Bound states of a network with eight attractive vertices and two leads

The wires are AB, AC, BD, BI, CJ, DE, DF, EF, FG, GH, GI, HJ, JK, KL of length 1. Half-infinite leads start at F and G. A continuous ψ has the energy ∫ψ′² + Σαψ(vertex)², with α = −2 at D, K and L; α = −1 at A, C, E, G and H; α = 0 at B, F and J; α = 1 at I. Count the levels λ = −κ² below the continuum, and bound them.

Bounds on λ and κ are rounded outwards (lower ones down, upper ones up), and for the supersolution κ coth κℓ is rounded down and κ/sinh κℓ up. Percentages and factors come from the printed bounds, and are rounded up.

For given vertex values, named after the vertices, the least energy is approached with ψ linear on the wires and nearly constant on the leads:

A² + 3B² + C² + D² + E² + 3F² + 2G² + H² + 3I² + 3J² − L² − 2AB − 2AC − 2BD − 2BI − 2CJ − 2DE − 2DF − 2EF − 2FG − 2GH − 2GI − 2HJ − 2JK − 2KL
= −(L + K)² + (K − J)² + (A − B − C)² + (E − D − F)² + 2(F − D − G/2)² − 2(D + B/2 + G/2)² + (H − G − J)² + 3(I − B/3 − G/3)² + (13/6)(B − 6C/13 + G/13)² − (6/13)(C − G/6 + 13J/6)² + (2/3)(G − 7J/4)² + (9/8)J².

With three negative squares, there are exactly three negative levels.

Cutting every wire at its midpoint lowers all levels, and forcing ψ = 0 at a vertex's neighbours raises the lowest. Either way, each attractive vertex is left at the centre of a star, whose κ solves one equation.

vertex | cut star | pinned star
A, C, E, H | κ[2 tanh(κ/2)] = 1, κ ≤ 1.044 | unbound: Σ1/ℓ = 2 ≥ 1
D | κ[3 tanh(κ/2)] = 2, κ ≤ 1.223 | unbound: Σ1/ℓ = 3 ≥ 2
G | κ[1 + 3 tanh(κ/2)] = 1, κ ≤ 0.553 | unbound: Σ1/ℓ = 3 ≥ 1
K | κ[2 tanh(κ/2)] = 2, κ ≤ 1.544 | unbound: Σ1/ℓ = 2 ≥ 2
L | κ[tanh(κ/2)] = 2, κ ≤ 2.4 | κ[coth(κ)] = 2, κ ≥ 1.91

So −5.76 ≤ λ₁ ≤ −3.64.

For given vertex values, the least energy plus κ²∫ψ² is a quadratic form. Its matrix Q has the diagonal α + κ×(leads) + Σκ coth κℓ and the off-diagonals −κ/sinh κℓ. At κ = 2.07, (κ coth κℓ, κ/sinh κℓ) is (2.136, 0.531) for ℓ = 1. Rounded down and applied to (1, 1, 1, 1, 1, 1, 1, 1, 1, 1, 5, 20), Q gives

A: 3.272×1 − 0.531×(1 + 1) = 2.21
B: 6.408×1 − 0.531×(1 + 1 + 1) = 4.815
C: 3.272×1 − 0.531×(1 + 1) = 2.21
D: 4.408×1 − 0.531×(1 + 1 + 1) = 2.815
E: 3.272×1 − 0.531×(1 + 1) = 2.21
F: 8.478×1 − 0.531×(1 + 1 + 1) = 6.885
G: 7.478×1 − 0.531×(1 + 1 + 1) = 5.885
H: 3.272×1 − 0.531×(1 + 1) = 2.21
I: 5.272×1 − 0.531×(1 + 1) = 4.21
J: 6.408×1 − 0.531×(1 + 1 + 5) = 2.691
K: 2.272×5 − 0.531×(1 + 20) = 0.209
L: 0.136×20 − 0.531×5 = 0.065

Such a positive vector with no negative row (a supersolution) makes Q positive semidefinite, so λ₁ ≥ −4.2849. In general Q has one negative pivot for each level below −κ². Take the pivots from A to L.

At κ = 2.061 they are 3.26, 6.30, 3.17, 4.34, 3.19, 8.27, 7.41, 3.22, 5.17, 6.21, 2.21, 0.00026, and at 2.06 the negative one is L's −0.00088, so −4.2478 ≤ λ₁ ≤ −4.2436.
At κ = 0.809 they are 1.42, 3.06, 0.743, 1.33, 0.809, 1.02, 2.64, 1.11, 1.69, 0.598, −0.933, 0.075, and at 0.808 the negative ones are K's −1.1 and L's −0.085, so −0.6545 ≤ λ₂ ≤ −0.6528.
At κ = 0.612 they are 1.24, 2.65, 0.343, 0.848, 0.201, −16.7, 3.03, 0.952, 2.96, 0.715, −0.993, 0.012, and at 0.611 the negative ones are F's −17, K's −1.0 and L's −0.010, so −0.3746 ≤ λ₃ ≤ −0.3733.

Against those upper bounds, κ² of the deepest cut stars overstates the binding energies by at most 36%, a factor of 3.7 and a factor of 4.1, and the supersolution, with κ set just above the numerical ground state's, overstates the first by at most 0.98%.

With R the inverse of the zero-energy form's matrix, changing one α by −1/Rᵥᵥ makes that form singular, and a level passes through zero.

vertex | α | Rᵥᵥ | the count becomes
A | −1 | 38/9 | 4 for α < −47/38 ≈ −1.24
B | 0 | 8/9 | 4 for α < −9/8 ≈ −1.13
C | −1 | 1 | 4 for α < −2
D | −2 | 0 | 3 for every α
E | −1 | −1/9 | 2 for α ≥ 8
F | 0 | 2/9 | 4 for α < −9/2
G | −1 | 38/9 | 4 for α < −47/38 ≈ −1.24
H | −1 | 83/9 | 4 for α < −92/83 ≈ −1.11
I | 1 | 5/9 | 4 for α < −4/5
J | 0 | 8/9 | 4 for α < −9/8 ≈ −1.13
K | −2 | 17/9 | 4 for α < −43/17 ≈ −2.53
L | −2 | 8/9 | 4 for α < −25/8 ≈ −3.13